Weighted cluster bounds for the extended Hubbard model on the zigzag ladder at n = 7/5

Spin-½ electrons move on an infinite one-dimensional lattice. The bonds are of two types:
  α (first neighbours): j–(j+1), with t = 1, V = 1.5
  β (second neighbours): j–(j+2), with t = 0.3, V = 0.45
Each site has four bonds.

  H = Σ_bonds [−t T_ij + V n_i n_j] + Σ_sites U d_i,

with T_ij = Σ_σ (c†_iσ c_jσ + h.c.), n_i = n_i↑ + n_i↓ and d_i = n_i↑ n_i↓. Here U = 2. There are n = 7/5 electrons per site, and e is the ground-state energy per site. How well do clusters of 2 to 8 sites bound e from below?

Bounds are rounded outwards (lower ones down, upper ones up), and levels are rounded down unless marked “about”. Unless stated otherwise, gaps and percentages come from the printed numbers.

Single bonds. Sharing each site's terms equally among its bonds writes H − μ Σ n_i, with μ = 6.8, as a sum of two-site operators h.
  α, 1 per cell: h = −T_12 + 1.5 n_1 n_2 + 0.5(d_1 + d_2) − 1.7(n_1 + n_2). Its covalent and even ionic singlets form [[−1.9, −2], [−2, −2.9]]. With N = 0 to 4 electrons the lowest levels are 0, −2.7, −2.4 − 0.5√17 ≥ −4.4616, −2.6 and 0.2.
  β, 1 per cell: h = −0.3 T_12 + 0.45 n_1 n_2 + 0.5(d_1 + d_2) − 1.7(n_1 + n_2). Its covalent and even ionic singlets form [[−2.95, −0.6], [−0.6, −2.9]]. The levels are 0, −2, −2.925 − 0.025√577 ≥ −3.5256, −4 and −4.
A cell has ⟨Σ n_i⟩ = 1.4, so e ≥ −4.4616 − 4 + 6.8 × 1.4 = 1.0584.

Upper bounds come from trial states. Uncorrelated sites, filled at random so as to minimize just the on-site terms, have energy 4.622. A Hartree–Fock state in a quadrupled cell (local spins up to 0.14, hardly any net spin) gives e ≤ 3.7143. Matrix-product states of bond dimension 16, 40 and 100 give e ≤ 3.6710, 3.6697 and 3.6695. A gap is the distance from a lower bound to 3.6695, relative to the energy 4.622 − 3.6695 = 0.9525 gained over the uncorrelated sites.

Anderson's clusters. Averaging a ground state over the lattice's symmetries keeps its energy and gives equivalent terms equal means. So if a cluster operator h has the same total coefficient, for each type of term, as one cell of H − μ Σ n_i, then e − 1.4μ = ⟨h⟩, which is at least the lowest level λ of h over all sectors of particle number and Sᶻ. Each bound has its own best μ, and a cluster's means refer to a mixture of the lowest states of h with the right density. The table gives the lower bound on e when each total is shared equally, and when the shares are optimized.
row | sites | shape | bonds | largest sector | equal weights | optimized | gap | seconds
(a) | 0 1 2 | triangle | 2α 1β | 9 | 3.0526 | 3.5750 | 9.9% | <0.1
(b) | 0 1 2 3 | two triangles | 3α 2β | 36 | 2.8849 | 3.6154 | 5.7% | 0.1
(c) | 0 1 2 3 4 | three triangles | 4α 3β | 100 | 2.9974 | 3.6355 | 3.6% | 0.3
(d) | 0 1 2 3 4 5 | four triangles | 5α 4β | 400 | 3.1165 | 3.6409 | 3.0% | 0.6
(e) | 0 1 2 3 4 5 6 | five triangles | 6α 5β | 1225 | 3.1588 | 3.6474 | 2.3% | 2
(f) | 0 1 2 3 4 5 6 7 | six triangles | 7α 6β | 4900 | 3.2341 | 3.6536 | 1.7% | 13
With equal weights (b) and (c) each lose to some smaller cluster. Optimized, (a) with 3 sites beats every equal-weight row.

Number the sites as listed, from 1. Row (a) has bonds α 12 23, β 13. Its optimized weights, at μ = 9.13, round to
  h = −(T_12 + T_23)/2 − 0.3 T_13 + 0.9(d_1 + d_3)/2 + 1.1 d_2 + 1.5(n_1 n_2 + n_2 n_3)/2 + 0.45 n_1 n_3 − 5.11(n_1 + n_3)/2 − 4.02 n_2.
With 0, 1, 2, … electrons the lowest levels are about 0.00, −4.35, −7.75, −8.79, −9.208, −9.206, −8.46. The proved minimum gives e ≥ −9.2078 + 9.13 × 1.4 = 3.5742. A separate certificate, not shown, has less rounded coefficients, and its own minimum over all particle numbers gives 3.5750.

Row (c) has bonds α 12 23 34 45, β 13 24 35. Its optimized weights, at μ = 8.656, round to
  h = −0.384(T_12 + T_45)/2 − 0.616(T_23 + T_34)/2 − 0.202(T_13 + T_35)/2 − 0.098 T_24 + 0.092(d_1 + d_5)/2 + 1.237(d_2 + d_4)/2 + 0.671 d_3 + 0.341(n_1 n_2 + n_4 n_5)/2 + 1.159(n_2 n_3 + n_3 n_4)/2 + 0.149(n_1 n_3 + n_3 n_5)/2 + 0.301 n_2 n_4 − 1.004(n_1 + n_5)/2 − 4.774(n_2 + n_4)/2 − 2.878 n_3.
The levels are about 0.00, −3.18, −5.76, −7.11, −8.07, −8.37, −8.482, −8.483, −8.484, −8.28, −7.51. The proved minimum gives e ≥ −8.4839 + 8.656 × 1.4 = 3.6345. A separate certificate with less rounded coefficients gives 3.6355.

Row (d) has bonds α 12 23 34 45 56, β 13 24 35 46. Its optimized weights, at μ = 8.685, round to
  h = −0.268(T_12 + T_56)/2 − 0.483(T_23 + T_45)/2 − 0.249 T_34 − 0.147(T_13 + T_46)/2 − 0.153(T_24 + T_35)/2 + 0.115(d_1 + d_6)/2 + 0.813(d_2 + d_5)/2 + 1.072(d_3 + d_4)/2 + 0.258(n_1 n_2 + n_5 n_6)/2 + 0.768(n_2 n_3 + n_4 n_5)/2 + 0.474 n_3 n_4 + 0.087(n_1 n_3 + n_4 n_6)/2 + 0.363(n_2 n_4 + n_3 n_5)/2 − 0.741(n_1 + n_6)/2 − 3.235(n_2 + n_5)/2 − 4.709(n_3 + n_4)/2.
The levels are about 0.00, −2.70, −4.95, −6.32, −7.43, −8.01, −8.40, −8.472, −8.518, −8.518, −8.47, −8.22, −7.57. The proved minimum gives e ≥ −8.5182 + 8.685 × 1.4 = 3.6408. A separate certificate with less rounded coefficients gives 3.6409.

Row (e) has bonds α 12 23 34 45 56 67, β 13 24 35 46 57. In its certificate, at μ = 8.6, h is the sum over rows of the coefficient times the average of the operators.
operators | equal share | mean at equal shares (uncertified) | optimized coefficient, rounded
T_ij on α bonds, total −1:
  T_12, T_67 | 1/3 | 0.30 | −0.167
  T_23, T_56 | 1/3 | 1.70 | −0.359
  T_34, T_45 | 1/3 | 0.87 | −0.474
T_ij on β bonds, total −0.3:
  T_13, T_57 | 2/5 | −0.27 | −0.09
  T_24, T_46 | 2/5 | −0.46 | −0.135
  T_35 | 1/5 | 0.01 | −0.075
d_i, total 2:
  d_1, d_7 | 2/7 | 0.97 | 0.048
  d_2, d_6 | 2/7 | 0.36 | 0.542
  d_3, d_5 | 2/7 | 0.20 | 0.875
  d_4 | 1/7 | 0.63 | 0.535
n_i n_j on α bonds, total 1.5:
  n_1 n_2, n_6 n_7 | 1/3 | 2.41 | 0.157
  n_2 n_3, n_5 n_6 | 1/3 | 0.75 | 0.568
  n_3 n_4, n_4 n_5 | 1/3 | 1.29 | 0.775
n_i n_j on β bonds, total 0.45:
  n_1 n_3, n_5 n_7 | 2/5 | 1.77 | 0.077
  n_2 n_4, n_4 n_6 | 2/5 | 1.98 | 0.248
  n_3 n_5 | 1/5 | 0.80 | 0.125
n_i, total −8.6:
  n_1, n_7 | 2/7 | 1.97 | −0.45
  n_2, n_6 | 2/7 | 1.24 | −2.205
  n_3, n_5 | 2/7 | 0.90 | −3.703
  n_4 | 1/7 | 1.59 | −2.242
The levels are about 0.00, −2.48, −4.54, −5.82, −6.90, −7.54, −8.03, −8.26, −8.389, −8.393, −8.393, −8.367, −8.27, −8.01, −7.40. The proved minimum gives e ≥ −8.3927 + 8.6 × 1.4 = 3.6473. A separate certificate with less rounded coefficients gives 3.6474. Equal weights let ⟨n_1 n_2⟩ exceed ⟨n_2 n_3⟩ by 1.66, and the optimum brings both to about 1.78.

Reweighting (e) gains 0.4886, or 96% of its gap at equal weights. By the unrounded bounds of separate runs, reweighting only n_i gives 91% of that gain, only n_i n_j gives 80%, only d_i gives 75% and only T_ij gives 40%. Reweighting all but n_i gives 91%, all but n_i n_j gives 98%, all but d_i gives 96% and all but T_ij gives 99%.

The gap 0.0221 of (e) splits among the terms of H by the difference of their uncertified means:
term | coefficient per site | mean in the bound | in the best trial state | part of the gap
T_ij on α bonds | −1 | 0.9913 | 0.9597 | 0.0316
T_ij on β bonds | −0.3 | −0.5356 | −0.4680 | −0.0203
d_i | 2 | 0.4701 | 0.4684 | −0.0034
n_i n_j on α bonds | 1.5 | 1.7845 | 1.7898 | 0.0080
n_i n_j on β bonds | 0.45 | 1.9132 | 1.9270 | 0.0062

Result: 3.6536 ≤ e ≤ 3.6695, a gap of 1.7%. The lower bound comes from row (f), by a separate certificate that is not shown. The best mean-field energy found, 3.7143, is too high by 0.0448 to 0.0607.